Temple's bound for H₆⁵⁺ as a piece of the face-centred cubic lattice

Nuclei 1–6, each of charge 1, are fixed at (0,1,0), (1,0,0), (1,1,1), (2,2,1), (2,3,2) and (3,2,2), in units of 3/√2. An electron in ℝ³, at distances r₁, …, r₆ from them, has H = −½Δ − 1/r₁ − … − 1/r₆ in atomic units. We enclose its ground energy E from a trial function's mean ⟨H⟩ and variance σ².

Bounds are rounded outwards (lower ones down, upper ones up), and gaps come from the printed numbers. Each basis's ⟨H⟩ and Eckart's numerator are rounded up, and ρ and Eckart's denominator down.

The point group C₂h makes the sites within {1,2,5,6} and {3,4} equivalent. The distances, which the sums use unrounded, are
site | to 1 | to 2 | to 3 | to 4 | to 5 | to 6 | others' charge/distance, summed | ⟨H⟩ in its 1s orbital
1 | 0 | 3 | 3 | 5.20 | 7.35 | 7.94 | 1.12 | −1.61
3 | 3 | 3 | 0 | 3 | 5.20 | 5.20 | 1.38 | −1.87

The ground state has no node, so the group leaves it unchanged, and all trial functions below are invariant too. If ρ is at most the next level of that symmetry, then ⟨(H−E)(H−ρ)⟩ ≥ 0, so E ≥ ⟨H⟩ − σ²/(ρ − ⟨H⟩) once ⟨H⟩ < ρ. Birman–Schwinger with N Sturmian shells on each of the 6 sites and a bounded tail certifies these floors under the first three such levels:
N | lowest | second | third | time
2 | −3.57 | −3.56 | −2.48 | 30 ms
4 | −2.24 | −2.10 | −1.46 | 30 ms
6 | −2.04 | −1.79 | −1.27 | 80 ms
8 | −2.00 | −1.70 | −1.24 | 0.2 s
12 | −1.99 | −1.66 | −1.23 | 3.1 s
13 | −1.982 | −1.655 | −1.220 | 5.1 s
So take ρ = −1.66.

As a first trial function u, add up
2e^(−0.4rᵢ²) + 2e^(−2.5rᵢ²) for i = 1,2,5,6;
e^(−0.08rᵢ²) + 10e^(−0.4rᵢ²) + 7e^(−2.5rᵢ²) for i = 3,4.
With T = −½Δ and V = T − H, normalized u has ⟨T⟩ = 0.410, ⟨V⟩ = 2.359, ‖Tu‖² = 0.678, 2⟨Tu,Vu⟩ = 3.028 and ⟨V²⟩ = 6.400. So ⟨H⟩ is in [−1.950, −1.949] and σ² = ‖Hu‖² − ⟨H⟩² ≈ 0.678 − 3.028 + 6.400 − 3.799, from unrounded integrals, is at most 0.251, which gives E ≥ −1.950 − 0.251/0.289 ≥ −2.82.

Now give each site Gaussians with exponents 0.02×2.5ʲ, j = 0–31 for s, 1–10 for p, 1–6 for d and 2–4 for f, and keep their combinations of that symmetry; the interval integrals take 17 s. Temple uses the Ritz vector, and Lehmann's bound is Temple's maximized over the basis, which grows in j or in angular momentum, whichever gives the smaller σ². The split is the percentage of σ² within 0.12 of a site, from 0.12 to 1.2, and beyond 1.2 (uncertified).
basis | size | ⟨H⟩ | σ² ≤ | split | Temple | Lehmann | its gap/(−E)
s, j≤3 | 8 | −1.906 | 0.290 | 34/53/13 | −3.09 | −2.96 | 53%
s, j≤6 | 14 | −1.959 | 0.221 | 78/16/6 | −2.70 | −2.55 | 30%
s, j≤10 | 22 | −1.961 | 0.0611 | 68/12/20 | −2.17 | −2.15 | 9.6%
s, j≤15 | 32 | −1.9611 | 0.0239 | 19/29/52 | −2.041 | −2.033 | 3.6%
sp, j≤15 | 82 | −1.9761 | 0.00588 | 70/9/21 | −1.995 | −1.995 | 0.96%
sp, j≤20 | 92 | −1.97613 | 0.00218 | 20/25/55 | −1.9831 | −1.9825 | 0.32%
spd, j≤20 | 140 | −1.97677 | 0.000682 | 63/15/22 | −1.9790 | −1.9787 | 0.098%
spd, j≤25 | 150 | −1.976778 | 0.000313 | 19/33/48 | −1.97777 | −1.97753 | 0.038%
spdf, j≤25 | 183 | −1.976816 | 6.51×10⁻⁵ | 70/14/16 | −1.97703 | −1.97700 | 0.0093%
spdf, j≤31 | 195 | −1.9768160 | 2.52×10⁻⁵ | 22/37/41 | −1.976896 | −1.976868 | 0.0026%
In the last row Temple's bound is 2.52×10⁻⁵/0.317 ≈ 7.9×10⁻⁵ under ⟨H⟩, and beats the Sturmian floor −1.982.

Raising the top exponent from 4.9 to 191 divides σ² by 3.6 and lifts Temple's bound by 0.53, while the unrounded ⟨H⟩ moves by 0.002. A missing cusp costs variance in proportion to (charge × ψ)² at the site. The best ψ has |ψ| = 0.097 at {1,2,5,6} and |ψ| = 0.37 at {3,4}, which, counting every site, predicts shares of 12% and 88%; within 0.12 of the sites, the row s, j≤6 has 11% and 89%.

Leaving out some of the 195 functions moves the two unrounded bounds as follows:
left out | ⟨H⟩ rises by | Lehmann falls by
j>10 | 7.7×10⁻⁶ | 0.11
exponents up to 0.05 | 3.5×10⁻⁷ | 3.0×10⁻⁶
p | 0.00065 | 0.0078
d | 0.00036 | 0.0028
f | 3.8×10⁻⁵ | 0.00053
those on {1,2,5,6} | 0.0082 | 0.0048
those on {3,4} | 0.082 | 0.10

The second level's floor from N = 4, −2.10, is under E itself and can't serve as ρ. With ρ = −1.79 from N = 6, Temple's last gap would be 0.00013 in place of 7.9×10⁻⁵. Ignoring symmetry, ρ couldn't exceed the first excited level, about −1.854 (uncertified), which would widen the gap at least 2.5-fold. Lehmann's method with two levels under ρ = −1.22 gives E ≥ −1.976838. Its floor for the second level of this symmetry, with the second Ritz value, puts that level in [−1.644725, −1.644667], which is [0.332091, 0.332171] above E. By Eckart's inequality, at most (⟨H⟩ − E)/(ρ − E) ≤ 2.2×10⁻⁵/0.316 ≤ 7.0×10⁻⁵ of the last Ritz vector's squared norm lies outside the true state. Altogether −1.976838 ≤ E ≤ −1.976816.